Stability against breakup of charges (+4, −1, −1, −2) of masses (∞, 10, 3, 1) in a plane

Four point charges move in a continuous plane, with H = Σ pᵢ²/2mᵢ + Σᵢ<ⱼ qᵢqⱼ/rᵢⱼ and ħ = 1. Particles 1 to 4 have charges +4, −1, −1, −2 and masses ∞, 10, 3, 1. E is the bottom of the spectrum. Labels such as 12 name groups of particles. Is there a bound state, and by how much?

All bounds are rounded outwards (lower ones down, upper ones up). Percentages come from the printed numbers and, except the first trial function's, are rounded down.

By the HVZ theorem the continuum starts at the lowest breakup into two fragments. A trial energy proves binding only against lower bounds on those. A fragment with no attraction counts as 0, and a pair with attraction −g/r and ν = 1/mᵢ + 1/mⱼ has −2g²/ν. Triples are bounded below by a verified local energy (Barta) or by their pairs. Upper bounds come from Gaussians or from their own breakups. Rounded outwards:
12: g = 4, ν = 0.1, energy −320
13: g = 4, ν = 1/3, energy −96
14: g = 8, ν = 1, energy −128
123: [−378.97, −378.03], at least 18% below its pair 12
124: [−396.00, −395.14], at least 23% below its pair 12
134: [−183.34, −182.87], at least 42% below its pair 14

The breakups are:
fragments | their charges | energy
124 + 3 | +1, −1 | [−396.00, −395.14]
123 + 4 | +2, −2 | [−378.97, −378.03]
12 + 34 | +3, −3 | −320
134 + 2 | +1, −1 | [−183.34, −182.87]
14 + 23 | +2, −2 | −128
13 + 24 | +3, −3 | −96
234 + 1 | −4, +4 | 0
The lowest is 124 + 3. If the lowest breakup has oppositely charged fragments, their 1/r tail binds them. Here every breakup is of that type. So the system is bound whatever a trial function gives.

A first trial function is exp(−Σ aᵢⱼrᵢⱼ²), with a₁₂ = 2500, a₁₃ = 110, a₁₄ = 35 and the rest zero. Its kinetic energy is Σaν ≈ (2500 × 0.1 + 110 × 1/3 + 35 × 1) ≈ 322. Each ⟨1/r⟩ is √(2π/Ω), where Ω is the pair's resistance in a network of conductances aᵢⱼ: Ω₁₂ = 4.000×10⁻⁴, Ω₁₃ = 0.009091, Ω₁₄ = 0.02857, Ω₂₃ = 0.009491, Ω₂₄ = 0.02897, Ω₃₄ = 0.03766. The potential energy is −4 × 125.3 − 4 × 26.29 − 8 × 14.83 + 25.73 + 2 × 14.73 + 2 × 12.92 ≈ −644. The total, about −322, is 19% short of −396.00.

Sums of such Gaussians, with every aᵢⱼ locally optimized as a random search adds terms, under a growing cap on their widths, give in ball arithmetic the upper bounds U. Margins are relative, and rounded down.
Gaussians | U | margin below −396.00 | below −395.14 (no proof) | seconds
1 | −322 | −18.7% | −18.6% | 0.02
3 | −385 | −2.78% | −2.57% | 0.05
8 | −412 | 4.04% | 4.26% | 0.2
20 | −419.93 | 6.04% | 6.27% | 0.6
60 | −421.69 | 6.48% | 6.71% | 2.3
200 | −421.86 | 6.53% | 6.76% | 9.1

U first passes −396.00 with eight Gaussians. The system is bound, by at least 25.8. A separate splitting of H into triples gives E ≥ −425.1, so the binding energy is at most 30.0.

In the last trial state (⟨1/r⟩ is rounded so as to raise the energy, and ⟨r⟩ is uncertified):
pairs | qᵢqⱼ | ⟨1/r⟩ | ⟨r⟩ | ⟨r⟩ of the pair alone
12 | −4 | 157.89 | 0.0128 | 0.0125
13 | −4 | 34.476 | 0.0626 | 0.0417
14 | −8 | 21.507 | 0.0981 | 0.0625
23 | +1 | 30.338 | 0.0648 | –
24 | +2 | 19.996 | 0.0996 | –
34 | +2 | 13.738 | 0.125 | –